Cutting a C₂₃H₁₇ anion with four hexagons into fragments: lower bounds in the Hubbard model

The neutral parent is C₂₃H₁₇, with the SMILES [CH2]c1cc2c(ccc3ccccc32)cc1C=Cc1ccccc1. Its 23 carbons, numbered in that order, have one π orbital each, and the 26 bonds are 1–2–…–13, 14–15–…–23, 2–15, 4–13, 5–14, 8–13 and 18–23. The Hamiltonian is H = −t Σ hᵢⱼ + U Σ nᵢ↑nᵢ↓, where hᵢⱼ = Σσ (c†ᵢσ cⱼσ + h.c.) hops along a bond. Here t = 1 and U = 8, so energies are in units of t.

We bound E₀, the lowest energy of this finite lattice model with 24 π electrons, using interacting pieces of at most six atoms.

Bounds are rounded outwards (lower ones down, upper ones up). Gaps and percentages come from the printed numbers.

From above, the best determinant found, with Sᶻ = 1, gives 0.583 and a matrix-product state of bond dimension 300 gives E₀ ≤ −2.098, with a hopping energy of −17.1. For a lower bound, put xᵢ = nᵢ − 1 and qᵢ = xᵢ²/2. Since Σxᵢ = 1, the on-site terms equal 8Σqᵢ + 4, and any multiple μ(Σxᵢ − 1) can be subtracted. If H is cut into pieces, E₀ is at least the sum of their lowest eigenvalues, each taken over all electron numbers N and spins S (Anderson's bound).

Start with the bonds. Each term is shared equally among those of the 26 pieces that contain it. Here μ = 3.6, which leaves a constant of 7.6. Like pieces share a row.

piece | how many | N, S | energy ≥
−h₁₂ + 8q₁ + (8/3)q₂ − 3.6x₁ − 1.2x₂ | 1 | 2, 0 | −0.775
−h₂₃ + (8/3)q₂ + 4q₃ − 1.2x₂ − 1.8x₃ | 12 | 2, 0 | −0.953
−h₂,₁₅ + (8/3)(q₂ + q₁₅) − 1.2(x₂ + x₁₅) | 4 | 2, 0 | −1.071
−h₆₇ + 4(q₆ + q₇) − 1.8(x₆ + x₇) | 9 | 2, 0 | −0.829

So E₀ ≥ 7.6 − 0.775 − 12×0.953 − 4×1.071 − 9×0.829 = −16.356. The pieces' ground states disagree: ⟨q₂⟩ is 0.074 in {1, 2} but 0.111 in {2, 15} (the symmetry-averaged trial state has 0.080). Moving a little of a term to the piece where it contributes the higher energy raises the sum.

The next table tunes the shares, then adds a free-electron piece that spans the whole graph (its minimum is −Σ|one-electron levels|), and then lets overlapping pieces trade terms Sᵢ·Sⱼ, xᵢxⱼ and longer hops that cancel in the sum. Each entry has its own tuned μ. A piece that lies inside a larger one is dropped. A linking piece is a bond that those rings miss, with its neighbours if that makes at most six.

pieces | how many | atoms in each | equal | tuned | free piece | trades | gap/hopping energy | seconds
bonds | 26 | 2 | −16.29 | −16.22 | −14.05 | −14.05 | 70% | 3.3
stars (an atom and its neighbours) | 22 | 3–4 | −6.84 | −5.23 | −5.23 | −5.17 | 18% | 6.6
connected triples | 36 | 3 | −8.34 | −7.03 | −7.03 | −7.00 | 29% | 11
hexagons with linking pieces | 8 | 4–6 | −5.29 | −4.36 | −4.36 | −4.25 | 13% | 25
connected sets of four | 56 | 4 | −7.66 | −4.72 | −4.72 | −4.52 | 14% | 150
bonds with all their neighbours | 25 | 4–6 | −6.20 | −4.19 | −4.19 | −3.98 | 11% | 98

For the bonds with all their neighbours, the three steps remove 49%, 0% and 5% of the equal shares' gap.

Here is a whole certificate on the hexagons with linking pieces, with the shares from the column “tuned” rounded. Here μ = 2.5, which leaves a constant of 6.5. A piece's slack is its mean in the trial state less its bound.

piece | copies | N, S | energy ≥ | slack
−h₁₂ − 0.4h₂₃ − 0.5h₂,₁₅ + 8q₁ + 5.5q₂ + q₃ + 0.9q₁₅ − 2.5x₁ − 1.7x₂ − 0.4x₃ − 0.3x₁₅ | 1 | 4, 1 | −0.792 | 0.129
−0.6(h₂₃ + h₁₄,₁₅) − 0.2h₂,₁₅ − (h₃₄ + h₅,₁₄) − 0.5h₄₅ + 1.8q₂ + 7(q₃ + q₁₄) + 3.9q₄ + 4.3q₅ + 1.9q₁₅ − 0.6(x₂ + x₁₅) − 2.1x₃ − (x₄ + x₅) − 2.2x₁₄ | 1 | 7, 1/2 | −1.776 | 0.512
−0.3(h₂,₁₅ + h₁₆,₁₇) − 0.4h₁₄,₁₅ − 0.8h₁₅,₁₆ + 0.7q₂ + q₁₄ + 4.7(q₁₅ + q₁₆) + 1.1q₁₇ − 0.2x₂ − 0.3x₁₄ − 1.4(x₁₅ + x₁₆) − 0.4x₁₇ | 1 | 5, 1/2 | −0.737 | 0.191
−0.5h₄₅ − (h₄,₁₃ + h₅₆ + h₆₇ + h₇₈) − 0.6h₈,₁₃ + 4.1(q₄ + q₈) + 3.7q₅ + 8(q₆ + q₇) + 4.8q₁₃ − 1.5(x₄ + x₅) − 2.5(x₆ + x₇) − 1.3x₈ − 1.2x₁₃ | 1 | 7, 1/2 | −2.381 | 0.763
−(h₈₉ + h₉,₁₀ + h₁₀,₁₁ + h₁₁,₁₂ + h₁₂,₁₃) − 0.4h₈,₁₃ + 3.9q₈ + 8(q₉ + q₁₀ + q₁₁ + q₁₂) + 3.2q₁₃ − 1.2x₈ − 2.5(x₉ + x₁₀ + x₁₁ + x₁₂) − 1.3x₁₃ | 1 | 7, 1/2 | −2.195 | 0.314
−0.2(h₁₅,₁₆ + h₁₇,₁₈) − 0.3h₁₆,₁₇ + 0.5q₁₅ + 2q₁₆ + 1.9q₁₇ + 0.4q₁₈ − 0.2(x₁₅ + x₁₈) − 0.6x₁₆ − 0.5x₁₇ | 1 | 5, 1/2 | −0.354 | 0.112
−0.4(h₁₆,₁₇ + h₁₈,₁₉ + h₁₈,₂₃) − 0.8h₁₇,₁₈ + 1.3(q₁₆ + q₁₉ + q₂₃) + 5q₁₇ + 4.8q₁₈ − 0.5x₁₆ − 1.6x₁₇ − 1.2x₁₈ − 0.4(x₁₉ + x₂₃) | 1 | 5, 1/2 | −0.793 | 0.185
−0.6(h₁₈,₁₉ + h₁₈,₂₃) − (h₁₉,₂₀ + h₂₀,₂₁ + h₂₁,₂₂ + h₂₂,₂₃) + 2.8q₁₈ + 6.7(q₁₉ + q₂₃) + 8(q₂₀ + q₂₁ + q₂₂) − 1.1x₁₈ − 2.1(x₁₉ + x₂₃) − 2.5(x₂₀ + x₂₁ + x₂₂) | 1 | 7, 1/2 | −1.898 | 0.123

So E₀ ≥ 6.5 − 0.792 − 1.776 − 0.737 − 2.381 − 2.195 − 0.354 − 0.793 − 1.898 = −4.426. The slacks add up to 2.329, which is this certificate's gap up to rounding, and 33% of that lies in the piece on {4, 5, 6, 7, 8, 13}. The best entry in the table of all the cuts gives −3.98 ≤ E₀ ≤ −2.098.